Branching on symmetry in a 2-RDM bound: 8 electrons in 6 orbitals of [CH₂=CH···H···OCH₃]⁻ with H1 2.37 Å from C2 and 0.97 Å from O

The reacting complex [CH₂=CH···H···OCH₃]⁻, with H1 2.37 Å from C2 and 0.97 Å from O, in a straight line. Bond lengths in Å: C2–C3 1.32. We keep 8 electrons in 6 localized RHF/6-31G orbitals, and freeze the other 26. Filled in the mean field: 1 = σ(H1–O), 2 = p(O), 3 = sp(C2), 4 = π(C2–C3). Empty: 5 = π*(C2–C3), 6 = σ*(H1–O).

H = Σ h_pq E_pq + ½ Σ (pq|rs)(E_pq E_rs − δ_qr E_ps), where E_pq = a_p†a_q + b_p†b_q, and a and b annihilate up and down electrons. Our bounds are for this finite model, defined by these rounded integrals, with h_pq = h_qp, (pq|rs) = (qp|rs) = (rs|pq) and all others zero. All energies are in millihartree.
h11 = −3673, h22 = −2969, h33 = −2222, h44 = −1828, h55 = −1697, h66 = −2360, h13 = 13, h16 = 276, h24 = 1, h25 = 5, h36 = −71, h45 = −225
(11|11) = 861, (11|22) = 657, (11|33) = 238, (11|44) = 155, (11|55) = 169, (11|66) = 690, (22|22) = 756, (22|33) = 191, (22|44) = 134, (22|55) = 143, (22|66) = 522, (33|33) = 576, (33|44) = 350, (33|55) = 435, (33|66) = 298, (44|44) = 448, (44|55) = 449, (44|66) = 186, (55|55) = 510, (55|66) = 209, (66|66) = 654
(12|12) = 64, (13|13) = 4, (16|16) = 169, (26|26) = 22, (34|34) = 17, (35|35) = 38, (36|36) = 33, (45|45) = 127, (46|46) = 1, (56|56) = 3
(11|13) = −17, (11|16) = −100, (11|24) = −1, (11|25) = −2, (11|36) = 72, (11|45) = 21, (22|13) = −22, (22|16) = −159, (22|24) = −1, (22|25) = −3, (22|36) = 53, (22|45) = 15, (33|13) = 4, (33|16) = 39, (33|25) = 1, (33|36) = −69, (33|45) = 104, (44|16) = 18, (44|25) = 1, (44|36) = −44, (44|45) = −31, (55|16) = 22, (55|25) = 1, (55|36) = −62, (55|45) = 33, (66|16) = 1, (66|25) = −1, (66|36) = 59, (66|45) = 33
(12|23) = −4, (12|26) = −30, (12|34) = 1, (12|35) = 2, (13|16) = 23, (13|36) = 2, (16|24) = 1, (16|25) = 1, (16|45) = 6, (23|26) = 3, (34|35) = 24, (34|46) = −4, (34|56) = −6, (35|46) = −6, (35|56) = −10, (36|45) = −21, (46|56) = 2

We want a narrow window on the energy E of the lowest singlet. Does symmetry help more than further positivity conditions? The variational 2-RDM (two-electron reduced density matrix) lower bound, or bootstrap, is a semidefinite program. Its unknowns are the one- and two-body moments (expectation values), and it minimizes ⟨H⟩ under conditions that the true state meets. The moments that it finds, the minimizer, need not be those of any state. They can be taken real, and averaged over spin rotations and the changes of orbitals' signs that leave H unchanged. We start with the sum rules ⟨N⟩ = 8, ⟨E_pq N⟩ = 8⟨E_pq⟩ and ⟨S²⟩ = 0, and with ⟨O†O⟩ ≥ 0 for every O that removes two electrons (the P condition), adds two (Q) or moves one (G). Our plan from the start is to branch on a symmetry. In the first step we compare that with some cheap conditions, and then we set a target for the gap. At each later step we try further conditions, going on to larger ones, up to a limit, if none gains much. We shortlist them by their results, and from that list keep the cheapest that meets the target, or else the cheapest that gains at least two thirds as much as the best.

For orbital 1, say, α1 = a1†a1, β1 = b1†b1, α1′ = 1 − α1, n1 = E11, m1 = 2 − n1, S1 is its spin, and s1 and d1 project on single and double occupation. A configuration lists the number of electrons in each orbital. The upper bound comes from a trial state, here the lowest singlet eigenvector, at −12051.464. Its main configurations, with their weights rounded down, are 222200 96.0%, 222020 2.8%, 022202 0.52%, 220220 0.21%, 221111 0.10%, 222110 0.08%. Numbers are computed in floating point unless they are called proved. Proved bounds are rounded outwards. Unproved energies and gains can be off by 1 in their last digit, as we round them so that they add up. Working uses the printed numbers, an expectation value given without working uses the unrounded moments, and a 0 may be a small number rounded.

Step 1. P, Q and G give −12052.473, which leaves a gap of 1.009. We show a few of the moments, rounded, in units of 10⁻⁴. We mostly pick ones that differ a lot from the trial state's, or that a test below depends on.
moment | meaning | trial state | minimizer
d6 | σ*(H1–O) doubly occupied | 59 | 66
m1n5 | holes in σ(H1–O) times electrons in π*(C2–C3) | 7 | 124
m3n6 | holes in sp(C2) times electrons in σ*(H1–O) | 24 | 126
n5n6 | electrons in π*(C2–C3) times electrons in σ*(H1–O) | 19 | 158
S4·S6 | spin correlation of π(C2–C3) and σ*(H1–O) | 3 | 7
E63² | a pair from sp(C2) to σ*(H1–O) | −346 | −548
E63E54 | electrons from sp(C2) to σ*(H1–O) and from π(C2–C3) to π*(C2–C3) | 547 | 693
Against the trial state, the minimizer changes the terms of H that move no electrons by +1.45. Among the others, it saves most on moving a pair from sp(C2) to σ*(H1–O) (−0.67), then two electrons from sp(C2) and π(C2–C3) to π*(C2–C3) and σ*(H1–O) (−0.59), then an electron from sp(C2) to σ*(H1–O) (−0.56).
With K = n5 + n6 electrons excited, ⟨K(K − 1)⟩/⟨K⟩ would be 1 for double excitations alone. It is 1.01 in the trial state and 1.34 in the minimizer, whose excitations come in larger bunches.

To find the numbered tests, we scan thousands of simple inequalities at the minimizer, and pick a few that it breaks, favouring short ones with a large estimated gain.

(1) The spin of π(C2–C3) can couple to σ*(H1–O) only while that holds one electron, and S4·S6 is −¾ in a singlet and ¼ in a triplet. So S4·S6 ≤ ¼ s6.
⟨¼ s6 − S4·S6⟩ = ¼(9) − 7 = −4.75, which is impossible. The trial state gives 0.4.

Erdahl's T1 condition is ⟨O†O + OO†⟩ ≥ 0 for any sum O of products of three annihilators. The three-body terms cancel. T2 is like T1, but for products of a creator followed by two annihilators. T2′ extends T2 by letting each of its two squares add its own single annihilators, on any of the same orbitals, to O. Braces limit O to some orbitals. Three sets in braces give the orbitals for each of O's three factors. Doublet or quartet limits O to that spin. We can ask that a few orbitals have a positive reduced density matrix, with only the electron numbers and spins that the other orbitals can complete. Its higher moments are new unknowns, shared with any other condition on those orbitals.
A condition's cost is its number of Lagrange multipliers: one for an equation or inequality, and r(r + 1)/2 for each spin block with r rows, which makes 2034 for P, Q and G. Its least eigenvalue is that of its matrix at the current minimizer, in the moments' units, with a row for each distinct product of operators. Its gain is the rise in the bound when we add it and solve again. A density matrix has a row for each allowed state. Higher moments are chosen to make the least eigenvalue as large as possible, even where kept conditions share them.
To search for good orbitals for a type of condition, we estimate the gains of many choices, solve with up to three of the most promising, and list the best. Other candidates may just take the orbitals of a numbered test. In all we solve with 8 conditions, and list 5.
condition | cost | least eigenvalue | gain
density matrix of {4,6} | 15 | −2.3 | 0.042
T1 on {1,3,6} | 37 | −16 | 0.157
T2′ on {3,6}†{6}{4,5} | 146 | −6.9 | 0.067
density matrices of {1,3,4}, {1,3,6} and {3,4,6} | 273 | −3.2 | 0.510
quartet T2 on {3,4,5,6} | 300 | −13 | 0.558

Now consider symmetry. Every term of H changes the number of electrons in {1,3,6} by an even amount, so an eigenstate can be taken to have a definite parity there, which is that of the number of singly occupied orbitals.
{1,3,6} is even in the trial state, which requires four inequalities. The minimizer does worst on s1 − s3 + s6 ≥ 0, with ⟨s1 − s3 + s6⟩ = 3 − 11 + 9 = 1, which passes this test.

We can add the density matrix of such a set with both parities, or branch: solve once with only its even states and once with only its odd ones, and take the lower of the two bounds.
orbitals | both parities | even | odd | gain
{1,3,6} | −12052.086 | −12052.033 | −11778.784 | 0.440
As planned, we branch on {1,3,6}, which gains less than the best of the conditions above, even though we put a low cap on their cost. The density matrix with both parities already gives 0.387 of that gain. Adding all of T1 instead would gain 0.601 at a cost of 2695. The odd branch is already above the trial state, so only the even one needs more work, and its gap is 0.569. We set a target of 0.15. From now on, a density matrix keeps only the states that can occur in that branch.

Step 2. The unit is now 10⁻⁵.
moment | meaning | trial state | minimizer
m2n6 | holes in p(O) times electrons in σ*(H1–O) | 47 | 245
m4n5 | holes in π(C2–C3) times electrons in π*(C2–C3) | 11854 | 11977
n5n6 | electrons in π*(C2–C3) times electrons in σ*(H1–O) | 190 | 690
S2·S5 | spin correlation of p(O) and π*(C2–C3) | −1 | −74
E63² | a pair from sp(C2) to σ*(H1–O) | −3462 | −4916

The negative eigenvalues of the whole T1 matrix, over spin orbitals, add up to −493 in those units, with most weight on products of the orbitals 355 (32%), 455 (24%), 266 (16%) and 345 (6%). Those of T2 add up to −5515, led by 3†26 (5%), 2†35 (4%), 4†45 (4%) and 5†16 (4%).

(2) X = α1′ + α2′ + β5 − α6 takes integer values, so X(X − 1) ≥ 0.
⟨½X(X − 1)⟩ = ⟨α6 + α1′α2′ + α1′β5 − α1′α6 + α2′β5 − α2′α6 − β5α6⟩ = 701 + 0 + 67 − 554 + 7 − 61 − 203 = −43, which is impossible. The trial state gives 41. Mixing in 43/84 ≈ 51% of the trial state would repair it, so alone it can close at most that much of the gap.

(3) This tests the amplitude for moving a pair from sp(C2) to π*(C2–C3) with the T1 operators u = a4a5b5, v = a3b5a6 and w = a3b3a4, writing (u,v) for ⟨u†v + vu†⟩.
(u,u) = ⟨α4α5β5 + α4′α5′β5′⟩ = ⟨α4′ − α4′α5 − α4′β5 + α5β5⟩ = 3037 − 3036 − 2953 + 3133 = 181
(v,v) = ⟨α3β5α6 + α3′β5′α6′⟩ = ⟨α3′ − α3′β5 − α3′α6 + β5α6⟩ = 350 − 309 − 138 + 203 = 106
(w,w) = ⟨α3β3α4 + α3′β3′α4′⟩ = ⟨1 − α3′ − β3′ − α4′ + α3′β3′ + α3′α4′ + β3′α4′⟩ = 100000 − 350 − 350 − 3037 + 282 + 19 + 76 = 96640
(u,v) = ⟨−a3†a6†a5a4⟩ = −15
(u,w) = ⟨a5†b5†b3a3⟩ = −4598
(v,w) = ⟨a6†b5†b3a4⟩ = 1257
For O = 20u − 7v + w, (O,O) = 400(181) + 49(106) + 96640 − 280(−15) + 40(−4598) − 14(1257) = −23084, which is impossible. The trial state gives 1595.

We solve with 12 conditions, and list 8.
condition | cost | least eigenvalue | gain
(3) alone | 1 | – | 0.071
(2) alone | 1 | – | 0.044
T2′ on {4,6} | 81 | −34 | 0.008
T1 on {3,4}{3,5}{4,5,6} | 130 | −64 | 0.183
T1 on {3,5}{3,4,5}{4,5,6} | 146 | −66 | 0.198
quartet T1 | 210 | 0.42 | 0.000
quartet T2 on {3,4,5,6} | 300 | −68 | 0.253
density matrix of {3,4,5,6} | 364 | −10 | 0.525
We keep the density matrix of {3,4,5,6}, and the gap falls to 0.044.

That meets the target. Without branching, the same addition and the density matrix of {1,3,6} with both parities would leave 0.044. For comparison, the even branch would leave 0.203 with all of T1 at a cost of 2695, or 0.001 with all of T2′ at a cost of 30201.

For the conditions that we kept, the Lagrange multipliers write H as a constant plus terms with nonnegative expectation values (a sum-of-squares certificate, too long to print). Rounding them and the trial state, checking in exact arithmetic and rounding the result outwards proves that the odd branch is at least −11778.784, and that −12051.508 ≤ E ≤ −12051.463.
Evaluating the certificate in the trial state shows where the remaining gap is, rounded so as to add up: 0.003 in Q, 0.015 in G, 0.003 in the density matrix of {1,3,6} and 0.023 in the density matrix of {3,4,5,6}. The other condition has under 0.001.